The 3dδ level of LiH³⁺ at R = 6 bohr

An electron in ℝ³ has H = −½Δ − 3/r_A − 1/r_B in atomic units, with A and B fixed 6 apart. In ξ = (r_A+r_B)/6 and η = (r_B−r_A)/6, 3dδ has axial angular momentum m = 2, no node in ξ and no node in η. We enclose the 3dδ eigenvalue E.

Bounds are rounded outwards (lower ones down, upper ones up). Gaps and percentages come from the printed numbers, unless stated otherwise.

At R = 0 the level is the 3d state of charge 4, at −8/9. At large R, 3dδ becomes A's n = 3 parabolic state with n₁ = 0, n₂ = 0, at −1/2.

With E = −(1/18)p², 2r_Ar_B(H−E) splits into
X = −∂(ξ²−1)∂ + 4/(ξ²−1) + p²(ξ²−1) − 24ξ on ξ > 1 and Y = −∂(1−η²)∂ + 4/(1−η²) + p²(1−η²) − 12η on |η| < 1.
Let α be X's lowest eigenvalue, and β Y's lowest. Both grow with p, and they cancel at the p of 3dδ. So any p and λ with α ≥ λ ≥ −β prove E ≥ −(1/18)p², and the reverse inequalities prove the reverse.

For a lower bound take p = 3.45 and λ = −11, and put ν = 24/2p = 80/23 and x = 6.9(ξ−1). Expand in Laguerre functions, f = x e^(−x/2) Σ cₖLₖ⁽²⁾(x), whose squared norms go as the binomials C(k+2,2). X is the diagonal 13.8(k+3/2) − ν(ν−1) − 24, plus D†D with D = x d/dx + x/2 − 57/23, minus 13.8/(x+13.8). D†D is a sum of squares that link neighbouring k. The last term is −1 plus more squares, since f²x/(x+13.8) is the minimum of (f−d)² + xd²/13.8 over a second series d with coefficients dₖ. Dropping the squares that reach k ≥ 2 can only lower X + 11. It leaves a diagonal tail ≥ 25.6 and this form, exact in the proof and rounded here:
−1.920c₀² + 35.64c₁² + (1.478c₀ + 3c₁)² + (c₀ − d₀)² + 3(c₁ − d₁)² + 0.2174(d₀ − d₁)².
Gaussian elimination, here and below on the exact form, gives the pivots 1.22 (d₀), 0.444 (c₀), 3.11 (d₁), 2.85 (c₁). Each negative one counts an eigenvalue under λ, and with no negative pivot, α ≥ −11.

On series Σ (2l+1)uₗPₗ⁽²⁾(η) of associated Legendre functions, Y − 11 has the form Σ C(l+2,4)[(2l+1)(l²+l−23)uₗ² + 12(l+3)(uₗ−uₗ₊₁)² + 11.9025(l+3)(l+4)(uₗ−uₗ₊₂)²/(2l+3)]. Dropping the squares that reach l ≥ 8 leaves a tail ≥ 49 and this symmetric 6×6 band matrix:
l | diagonal | to l+1 | to l+2 | pivot
2 | 26.01 | −60 | −51.01 | 26.0
3 | 312.7 | −360 | −277.7 | 174
4 | 2175 | −1260 | −908.9 | 766
5 | 9900 | −3360 | −2307 | 4125
6 | 29119 | −7560 | – | 20003
7 | 72237 | – | – | 65137
With no negative pivot, β ≥ 11 and E ≥ −(1/18)(3.45)² ≥ −0.662.

For an upper bound keep every square, but set the coefficients with k ≥ 2 or l ≥ 8 to zero, which can only raise α and β. At p = 3.42, λ = −11.2 and ν = 200/57, X + 11.2 gives
−2.083c₀² + 34.79c₁² + (1.509c₀ + 3c₁)² + 3(0.5088c₁)² + (c₀ − d₀)² + 3(c₁ − d₁)² + 0.2193(d₀ − d₁)² + 0.8772d₁²,
which is about −0.55 at (d₀, c₀, d₁, c₁) = (6, 8, 0, −1), so α < −11.2. Y − 11.2 gives Σ C(l+2,4)[(2l+1)(l²+l−23.2)uₗ² + 12(l+3)(uₗ−uₗ₊₁)² + 11.6964(l+3)(l+4)(uₗ−uₗ₊₂)²/(2l+3)], which is about −31723 at (u₂, u₃, u₄, u₅, u₆, u₇) = (200, 67, 19, 5, 1, 0). So β < 11.2 and E < −0.649.

Keeping N Laguerre and L Legendre terms, and tuning p, gives these bounds on E. The spreads are the distances between the two bounds on α, and on β, at the true p.
N | L | α spread | β spread | lower | upper | gap/(−E) | time
0 | 0 | – | – | −1.73 | none | – | 5 ms
2 | 2 | 0.008 | 14 | −1.34 | −0.60 | 113% | 7 ms
2 | 4 | 0.008 | 2 | −0.717 | −0.651 | 10% | 7 ms
2 | 6 | 0.008 | 0.02 | −0.65446 | −0.65376 | 0.11% | 6 ms
3 | 8 | 1×10⁻⁵ | 6×10⁻⁵ | −0.6538221 | −0.6538201 | 0.00031% | 7 ms
4 | 10 | 1×10⁻⁷ | 8×10⁻⁸ | −0.6538202856 | −0.6538202798 | 8.9×10⁻⁷% | 7 ms
The first row, with no squares, solves 6p + 12/p − 144/p² = 31. With long cuts but one whole group of squares omitted, the bound is −1.06 without p²(1−η²) (62% too low), −0.858 without 12(1−η) (31% too low), −0.698 without D†D (6.8% too low) and −0.6593 without the differences of the dₖ (0.84% too low).

Uncertified, the eigenfunctions of X and Y for 3dδ have ⟨ξ⟩ = 1.528, ⟨ξ²⟩ = 2.422, ⟨η⟩ = 0.558 and ⟨η²⟩ = 0.374. So ⟨1/r_A⟩ = (1/3)(1.528 + 0.558)/(2.422 − 0.374) = 0.340, ⟨1/r_B⟩ = (1/3)(1.528 − 0.558)/(2.422 − 0.374) = 0.158. Their unrounded values give ⟨−½Δ⟩ = 0.522 and, by the virial theorem, dE/dR = 0.022.

Going through the united atom's n = 3 shell, cuts that reach a gap of 0.01% before rounding give:
level | ξ, η nodes | p | N | L | E
3sσ | 2, 0 | 3.3 | 4 | 8 | [−0.61108, −0.61102]
3pσ | 1, 1 | 3.4 | 4 | 9 | [−0.65652, −0.65649]
3pπ | 1, 0 | 3.4 | 3 | 8 | [−0.62862, −0.62860]
3dσ | 0, 2 | 4.3 | 3 | 9 | [−1.0119, −1.0118]
3dπ | 0, 1 | 3.6 | 3 | 9 | [−0.70555, −0.70553]
3dδ | 0, 0 | 3.4 | 3 | 7 | [−0.65386, −0.65381]
This proves 3dσ < 3dπ < 3pσ < 3dδ < 3pπ < 3sσ.